Gap of a frustration-free condensate with 5 modes

N bosons with annihilators a, b, c, d, e have the Hamiltonian H/N, where H = 2B₁†B₁ + 2B₂†B₂ + B₃†B₃ + B₄†B₄ + 2B₅†B₅ + 2B₆†B₆ + B₇†B₇ and
B₁ = ac − b²
B₂ = ad − bc
B₃ = ae − 2bd
B₄ = ae − 2c²
B₅ = bd − c²
B₆ = be − 2cd
B₇ = ce − 2d²
Bound the least nonzero level Δ as N → ∞.

All bounds are rounded outwards (lower ones down, upper ones up). The percentage width comes from the printed bounds.

H is a sum of positive terms hᵢⱼ, one for each pair of particles. On monomials in the creation operators it acts by differentiation, and is an integer matrix. It conserves n(b) + 2n(c) + 3n(d) + 4n(e). Two particles: H = [[2,−4], [−2,4]] on ac,b²; H = [[2,−2], [−2,2]] on ad,bc; H = [[2,−2,−4], [−2,6,−4], [−2,−2,12]] on ae,bd,c²; H = [[2,−4], [−4,8]] on be,cd; H = [[1,−4], [−2,8]] on ce,d²; and H = 0 on any other pair. So a pair term has norm at most 13.465.

Upper bounds. A condensate φ on which every B vanishes has zero energy. Move one boson to an eigenvector of the weighted sum of ∇B∇Bᵀ/|φ|². That state is an eigenstate of H/N up to an error of order 1/√N, so each nonzero eigenvalue x is at least Δ. A search for condensates with low x gave these examples. By amplitudes a:b:c:d:e,
1:0:0:0:0 has [[0,0,0,0,0], [0,0,0,0,0], [0,0,2,0,0], [0,0,0,2,0], [0,0,0,0,2]], x²(x − 2)³ = 0, so Δ ≤ 2.
0:0:0:0:1 has [[2,0,0,0,0], [0,2,0,0,0], [0,0,1,0,0], [0,0,0,0,0], [0,0,0,0,0]], x²(x − 1)(x − 2)² = 0, so Δ ≤ 1.
1:2:4:8:32 has [[2208,−608,−536,−112,64], [−608,2496,−1144,−424,112], [−536,−1144,1930,−804,48], [−112,−424,−804,1178,−164], [64,112,48,−164,26]]/1109, so Δ ≤ 1.561.
1:1:1:1:2 has [[12,−10,−8,−2,4], [−10,24,−14,−4,2], [−8,−14,40,−6,−6], [−2,−4,−6,32,−10], [4,2,−6,−10,5]]/8, x²(32x³ − 452x² + 2064x − 3045) = 0, so Δ ≤ 3.352.

Lower bounds. H² sums products of pair terms that coincide (≥ 0), share one particle (T) or are disjoint (R ≥ 0). If T + tR ≥ κH for n particles and some fixed t, averaging over the n-subsets of N particles gives T + tR(n − 3)/(N − 3) ≥ κH(N − 2)/(n − 2). For large N the left side is at most H², so Δ ≥ κ/(n − 2). For n = 3, κ is the least generalized eigenvalue away from the zero mode. On the classes of connected states on which H acts:
a²c,ab²: H = [[4,−4], [−4,4]], T = [[8,−8], [−8,8]], κ = 2
a²d,abc,b³: H = [[4,−2,0], [−4,4,−12], [0,−2,12]], T = [[8,−8,24], [−16,28,−120], [8,−20,96]], κ² − 10κ + 12 = 0, κ = 5 − √13
a²e,abd,ac²,b²c: H = [[4,−2,−4,0], [−4,8,−4,−4], [−4,−2,16,−4], [0,−2,−4,8]], T = [[8,−8,−24,24], [−16,32,0,−32], [−24,0,112,−64], [24,−16,−64,48]], 5κ³ − 62κ² + 128κ + 128 = 0, κ = −0.7281
abe,acd,b²d,bc²: H = [[4,−4,−4,−4], [−4,12,−4,−4], [−2,−2,16,−4], [−2,−2,−4,16]], T = [[12,−8,−32,0], [−8,76,−56,−64], [−16,−28,168,−48], [0,−32,−48,112]], 5κ³ − 107κ² + 676κ − 1100 = 0, κ = 2.503
ace,ad²,b²e,bcd,c³: H = [[5,−4,−4,−2,−12], [−2,12,0,−2,0], [−2,0,8,−4,0], [−2,−4,−8,16,−12], [−2,0,0,−2,36]], T = [[32,−24,−12,14,−324], [−12,72,24,−44,48], [−6,24,40,−52,72], [14,−88,−104,188,−408], [−54,16,24,−68,864]], 24κ⁴ − 991κ³ + 11563κ² − 43656κ + 46040 = 0, κ = 1.747
ade,bce,bd²,c²d: H = [[4,−2,−4,−4], [−2,5,−4,−8], [−2,−2,20,−4], [−2,−4,−4,28]], T = [[12,14,−56,−48], [14,32,−24,−160], [−28,−12,264,−104], [−24,−80,−104,520]], 27κ³ − 854κ² + 6582κ − 1852 = 0, κ = 0.2924
ae²,bde,c²e,cd²: H = [[4,−2,−4,0], [−4,8,−4,−8], [−4,−2,14,−4], [0,−4,−4,24]], T = [[8,−8,−16,32], [−16,44,24,−160], [−16,12,58,−100], [32,−80,−100,392]], 7κ³ − 145κ² + 458κ − 348 = 0, κ = 1.166
be²,cde,d³: H = [[4,−4,0], [−8,9,−12], [0,−2,24]], T = [[8,−12,48], [−24,48,−288], [16,−48,384]], κ² − 18κ + 24 = 0, κ = 9 − √57
ce²,d²e: H = [[2,−4], [−4,8]], T = [[2,−4], [−4,8]], κ = 1
That proves nothing.
For n = 4, t = 1, κ is the least generalized eigenvalue away from the zero mode. On the worst classes of connected states on which H acts:
a³e,a²bd,a²c²,ab²c,b⁴: H = [[6,−2,−4,0,0], [−6,10,−4,−4,0], [−6,−2,20,−4,0], [0,−4,−8,10,−24], [0,0,0,−2,24]], T + R = [[24,−16,−48,24,0], [−48,72,0,−48,96], [−72,0,256,−88,96], [72,−48,−176,144,−672], [0,8,16,−56,480]], 3κ⁴ − 124κ³ + 1528κ² − 5312κ − 1856 = 0, κ = −0.3193
the 8 states connected to a²e²: κ = 1.749
ade²,bce²,bd²e,c²de,cd³: H = [[6,−2,−4,−4,0], [−2,8,−4,−8,0], [−4,−4,22,−4,−12], [−4,−8,−4,30,−12], [0,0,−4,−4,48]], T + R = [[32,28,−72,−64,96], [28,82,−44,−200,144], [−72,−44,392,−48,−672], [−64,−200,−48,706,−780], [32,48,−224,−260,1944]], 159κ⁴ − 12456κ³ + 296929κ² − 2366948κ + 3194112 = 0, κ = 1.679
ce³,d²e²: H = [[3,−4], [−6,8]], T + R = [[6,−8], [−12,16]], κ = 2
That proves nothing.

Lower bounds on Δ as n grows. Knabe's version uses only the n-particle gap ε and the pair term's norm, and the other columns are κ/(n − 2):
n | largest matrix | gap ε of H ≥ | Knabe (ε − 13.465)/(n − 2) | t = 0 | t = 1 | t = 100 | seconds
3 | 5 | 5.527 | none | fails (≈ −0.73) | fails (≈ −0.73) | fails (≈ −0.73) | 0.04
4 | 8 | 6.553 | none | fails (≈ −0.22) | fails (≈ −0.16) | 0.0143 | 0.08
5 | 12 | 7.333 | none | 0.0621 | 0.155 | 0.370 | 0.1
7 | 24 | 9.416 | none | 0.392 | 0.515 | 0.729 | 0.2
10 | 55 | 13.21 | none | 0.661 | 0.804 | 0.983 | 0.5
15 | 150 | 20.39 | 0.532 | 0.903 | 0.999999 | 0.999999 | 2

So 0.999999 ≤ Δ ≤ 1, a width of under 0.001% of the upper bound. A worst state (uncertified) at n = 15, t = 100 has mean composition ≈0:≈0:4:5:91%, against 0:0:0:0:100% for the best condensate above.